Glauber dynamics of the Ising antiferromagnet on the Shastry–Sutherland lattice

Every site of the Shastry–Sutherland lattice (each site has 4 axial bonds and 1 diagonal bond) has a spin + or −. A configuration's weight has a factor 3/4 per axial bond with equal spins and 5/6 per diagonal bond with equal spins. At rate 1 each site is redrawn given the rest. Bound the generator's least nonzero decay rate Δ, for all large periodic systems whose sides are multiples of 6 cells.

All bounds and ranges are rounded outwards (lower limits down, upper ones up). The percentage width comes from the printed bounds.

Dobrushin's bound. A one-site difference between two coupled copies heals at rate 1. It spreads to a neighbour no faster than its influence, the total variation by which it changes that neighbour's law. So Δ ≥ 1 − Σ influence. Throughout, outside neighbours are treated as independent, even if shared or adjacent, which only adds cases. A site's law, as one neighbour (the partner) changes, with one row for each value of its odds:
other neighbours | odds +:− without the partner | P(+) if the partner is +, − | influence (decimals rounded up)
axial bond:
axial +++, diagonal + | 45:128 | 135/647, 15/47 | 0.1105
axial +++, diagonal − | 81:160 | 243/883, 27/67 | 0.1278
axial ++−, diagonal + | 5:8 | 15/47, 5/11 | 70/517
axial ++−, diagonal − | 9:10 | 27/67, 6/11 | 105/737
axial +−−, diagonal + | 10:9 | 5/11, 40/67 | 105/737
axial +−−, diagonal − | 8:5 | 6/11, 32/47 | 70/517
axial −−−, diagonal + | 160:81 | 40/67, 640/883 | 0.1278
axial −−−, diagonal − | 128:45 | 32/47, 512/647 | 0.1105
diagonal bond:
axial ++++ | 81:256 | 135/647, 243/883 | 0.0666
axial +++− | 9:16 | 15/47, 27/67 | 264/3149
axial ++−− | 1:1 | 5/11, 6/11 | 1/11
axial +−−− | 16:9 | 40/67, 32/47 | 264/3149
axial −−−− | 256:81 | 640/883, 512/647 | 0.0666
Here 1 − (4·105/737 + 1·1/11) gives Δ ≥ 250/737.

Pairs. Minus the generator is a sum H of projectors hₓ = 1 − (conditional average over site x), which commute unless adjacent, so H² ≥ H + Σ{h,h′} over bonds. Also {h,h′} ≥ −c(h + h′), with c the two sites' maximal correlation given the rest. The largest distinct values:
bond | their odds without each other | joint weights | c²
axial | 9:10, 9:10 | [[81,120], [120,100]] | 6300²/(201·220·201·220) = 11025/543169
diagonal | 1:1, 1:1 | [[5,6], [6,5]] | 11²/(11·11·11·11) = 1/121
So the largest c on each bond equals the largest influence, and this gains nothing on Dobrushin.

Clusters. A semidefinite program shares the products in H² among the bonds and the connected sets of k sites, so that each set's Σb{h,h′} + Σah is ≥ 0 for every boundary. Then Δ ≥ 1 − Σa, summed over the sets that contain a site.
k | shapes | boundary cases | Δ ≥ (each a constant) | Δ ≥ (each a depends on the neighbours) | unknowns in the latter | seconds
2 | 2 | 51 | 0.339 | 0.368 | 26 | 0.04
3 | 3 | 487 | 0.529 | 0.5434 | 143 | 0.6
Without the positive products of non-neighbours, k = 3 gives 0.5425.

Upper bound. Δ ≤ ⟨H²⟩/⟨H⟩ for any test function. Take Σεₓuₓ, with u = 1, −1 on +, − and ε changing sign across axial bonds only. With dₓ = hₓuₓ, the ratio is 1 + 2Σ_bonds Re(ε*ε′)⟨dd′⟩/Σ_sites |ε|²⟨d²⟩. Each average lies between its extremes over all boundary conditions of a surrounding patch:
patch | ⟨d²⟩ | ⟨dd′⟩ axial | ⟨dd′⟩ diagonal | Δ ≤
9 sites (0.01 s) | 0.905 to 0.928 | 0.12 to 0.126 | 0.074 to 0.0794 | 0.569
14 sites (0.03 s) | 0.917 to 0.925 | 0.122 to 0.125 | 0.0761 to 0.0782 | 0.557
20 sites (0.6 s) | 0.922 to 0.924 | 0.1237 to 0.1241 | 0.0774 to 0.0778 | 0.5488
Per cell, the last is 1 + (−16·0.1237 + 4·0.0778)/(4·0.924). So 0.5434 ≤ Δ ≤ 0.5488, a width of 0.98% of the upper bound.